Closed-walk bounds for the Kitaev model on a partly bond-decorated square-octagon lattice, K = (3, 1)

Spins 1/2, with their three Pauli matrices Γ, sit on the infinite square-octagon lattice with an extra site on each bond of one kind. Its 2D cell has eight sites (A1 to A4, B1 to B4), and A4(0,−1) is A4 shifted by (0,−1) cells. Each cell's ten bonds form two symmetry classes:
class 1, K₁ = 3: A1–B1, A1–B2, A2–B2, A2–B3, A3–B1, A3–B4, A4–B3, A4–B4 (making octagons)
class 2, K₂ = 1: A1–A4(0,−1), A2–A3(1,0) (original bonds, making dimers)
A site uses a different Γ for each of its bonds in H = Σ K ΓᵢΓⱼ. Bound the ground-state energy per site, e, without assuming a flux sector.

Bounds are rounded outwards (lower ones down, upper ones up), and any percentage after “over” down. Gaps come from the printed bounds.

Kitaev's mapping turns H into free Majorana fermions with conserved bond signs uᵢⱼ = −uⱼᵢ = ±1. For the best signs, e = −⟨|ε|⟩/2, averaged over the eigenvalues ε of Mᵢⱼ = iKuᵢⱼ. Row sums show |ε| ≤ 7. The moments μₙ = ⟨εⁿ⟩ count closed walks, and odd loops cancel against their reverses. Let w₁, w₂ be the mean product of iu around these loops, from −1 (π flux) to 1:
w₁: A1–B1–A3–B4–A4–B3–A2–B2, one octagon a cell
w₂: A1–B2–A2–A3(1,0)–B1(1,0)–A1(1,0)–A4(1,−1)–B4(1,−1)–A3(1,−1)–A2(0,−1)–B3(0,−1)–A4(0,−1), one dodecagon a cell
With ΣK² = 19 at A1 and 18 at B1,
  μ₂ = 37/2
  μ₄ = 1045/2
  μ₆ = 33157/2
  μ₈ = 1113733/2 + 13122w₁
  μ₁₀ = 38727577/2 + 1246590w₁
  μ₁₂ = 1378809433/2 + 78850098w₁ + 19683w₂

Cauchy–Schwarz gives e ≥ −√μ₂/2 ≥ −2.1506. An even polynomial that touches t = |ε| from above at 5/2 and 11/2 uses more:
  940775 + 242124t² − 5552t⁴ + 64t⁶ − 901120t = (2t − 5)²(2t − 11)²(311 + 64t + 4t²) ≥ 0.
Averaging gives 901120⟨|ε|⟩ ≤ 3580173 for any flux. So e ≥ −3580173/1802240 > −1.9866.

For a trial sector, take u = 1 along each bond as listed, but −1 on A2–B2, repeated in every cell. Then w₁ = −1 and w₂ = −1, and this sector has μ₄ = 1045/2 and μ₆ = 33157/2. Hölder's inequality gives e ≤ −√(μ₂³/μ₄)/2 ≤ −1.7405, and polynomials under |ε| of degree 8, 12, 16, 20 and 60 give −1.9245, −1.9696, −1.9747, −1.9771 and −1.9773. An uncertified band sum is −1.9773.

Any even polynomial above |ε| on [0, 7] bounds e from below once every loop is given its worst flux. A linear program picks one of each degree, and Sturm's theorem checks it. The last two columns describe the uncertified optimum, and unlike the others use that two loops' signs can fix a third's.
degree | loop types | e ≥ | relative gap to −1.9773 | touches at t | w₁, w₂
2 | 0 | −2.1506 | 8.8% | 4.3 | –
4 | 0 | −2.0543 | 3.9% | 3.5, 7.0 | –
6 | 0 | −1.9848 | 0.38% | 2.4, 5.7 | –
8 | 1 | −1.9813 | 0.20% | 2.3, 5.6, 7.0 | −1
10 | 1 | −1.9788 | 0.076% | 2.2, 5.0, 5.9 | −1
12 | 2 | −1.9785 | 0.061% | 2.2, 4.7, 5.8, 7.0 | −1, −1
14 | 2 | −1.9776 | 0.015% | 2.1, 3.0, 5.3, 6.0 | −1, 1
16 | 3 | −1.9775 | 0.010% | 2.0, 2.8, 5.3, 6.0, 7.0 | −1, 1
18 | 4 | −1.9774 | 0.0051% | 2.0, 2.7, 5.1, 5.6, 6.0 | −1, 1
20 | 6 | −1.9774 | 0.0051% | 2.0, 2.7, 5.0, 5.6, 6.0, 7.0 | −1, 1

The best lower bound is the table's entry for degree 18, from a separate polynomial that isn't printed. So −1.9774 ≤ e ≤ −1.9773. At degree 20, and using that two loops' signs can fix a third's, w₁ ≥ −0.99 would force e ≥ −1.9771, so over 99% of those octagons have π flux.